Temple's bound with a proved gap for a 16-site piece of the square lattice in the Hubbard model

The sites, with one orbital each, lie on a square grid:

     1   2   3
 4   5   6   7   8
 9  10      11  12
    13  14  15
        16

The 20 nearest-neighbour bonds are 1–2–3, 4–5–6–7–8, 9–10, 11–12, 13–14–15, 1–5, 2–6, 3–7, 4–9, 5–10, 7–11, 8–12, 10–13, 11–15 and 14–16. The Hamiltonian is H = −t Σ hᵢⱼ + U Σ nᵢ↑nᵢ↓, where hᵢⱼ = Σσ (c†ᵢσ cⱼσ + h.c.) hops along a bond. Here t = 1 and U = 2, so energies are in units of t.

With four electrons and total spin 0, this finite lattice model has 5,440 multiplets, with energies E₀ ≤ E₁ ≤ …. We bound E₀ from both sides, using only products of the Hamiltonian with vectors.

Bounds are rounded outwards: lower ones (including Temple's ρ) down, and upper ones (the mean energies) up. Differences and percentages come from the printed numbers.

Temple's inequality says that a state with mean energy m and variance σ² gives E₀ ≥ m − σ²/(ρ − m), provided that m < ρ ≤ E₁. It follows from ⟨(H − E₀)(H − ρ)⟩ ≥ 0. A Ritz value for E₁ is an upper bound, so it can't serve as ρ. But the repulsion is positive, so no level Eⱼ falls as U grows, and at U = 0 all are known. The one-electron levels are ±2.790, ±2.247, ±1.970, ±1.442, ±0.802, ±0.555, ±0.391 and ±0.323. Listing their occupations from the lowest up, the free singlets begin:

level | occupations | energy
E₀ | 22 | −10.074
E₁ | 211 | −9.797
E₂ | 202 | −9.520
E₃ | 2101 | −9.269
E₄ | 121 | −9.254
E₅ | 2011 | −8.992

The free E₁ gives ρ = −9.797, but at U = 2 the best trial state has m = −9.541441, which is above it. So start from E₃ ≥ −9.269 and raise U in steps, with the start and the steps planned from the numerical low spectrum up to the final U. Eⱼ ≥ x means that at most j levels lie below x, so finding i of them in a window under x leaves at most j − i below the window, there and at all larger U. Residuals verify each value to 10⁻⁴ (0.02 s in all, without the planning).

U | known | eigenvalues found below that | conclusion
0.9 | E₃ ≥ −9.269 | −9.2769 | E₂ ≥ −9.277
2 | E₂ ≥ −9.277 | −9.4097 | E₁ ≥ −9.410

So ρ = −9.410 is valid at U = 2, whereas such a chain from E₂ is estimated to end near −9.52. The trial states are Lanczos vectors grown from the free ground singlet, which has Σ⟨nᵢ↑nᵢ↓⟩ = 2×0.00886 + 0.01178 + 2×0.01597 + 2×0.08467 + 0.02573 + 2×0.01257 + 2×0.03771 + 2×0.00176 + 0.00010 + 0.000002 ≈ 0.36069, and so m ≈ −10.074 + 2×0.36069. The tridiagonal matrix begins with −9.35, −1.95, −1.79, 2.89, 1.08 on its diagonal and 1.07, 2.81, 4.28, 6.28 beside it. Lehmann's bound is Temple's for the vector of the same Krylov space that makes it highest. Widths are shares of the 0.189 that m gains in all.

Lanczos steps | m ≥ E₀ | σ² | ρ − m | Temple | width | Lehmann | width
0 | −9.352 | 1.14 | −0.058 | no bound | – | no bound | –
1 | −9.503 | 0.155 | 0.093 | −11.17 | 882% | −11.00 | 792%
2 | −9.526 | 0.0626 | 0.116 | −10.07 | 288% | −9.91 | 203%
3 | −9.5332 | 0.0261 | 0.1232 | −9.75 | 115% | −9.67 | 72%
4 | −9.537 | 0.0132 | 0.127 | −9.65 | 60% | −9.595 | 31%
6 | −9.539 | 0.00401 | 0.129 | −9.571 | 17% | −9.554 | 7.9%
8 | −9.5409 | 0.00122 | 0.1309 | −9.5503 | 5.0% | −9.5451 | 2.2%
10 | −9.5412 | 0.000433 | 0.1312 | −9.5446 | 1.8% | −9.5427 | 0.79%
12 | −9.54140 | 0.000135 | 0.13140 | −9.5425 | 0.58% | −9.54183 | 0.23%
15 | −9.541441 | 0.000019 | 0.131441 | −9.54159 | 0.079% | −9.541505 | 0.034%

Taking E₀ ≈ −9.541441, after three steps the upper bound is off by 0.0082 and Temple's by 0.21. The inequality allows the admixed states to sit at ρ, 0.131 above E₀, while their typical excitation energy σ²/(m − E₀) is 0.0261/0.0082 ≈ 3.2. Temple's last bound is −9.54159, and Lehmann's best gives −9.541505 ≤ E₀ ≤ −9.541441. This singlet is nondegenerate, with the next at least 0.131441 higher.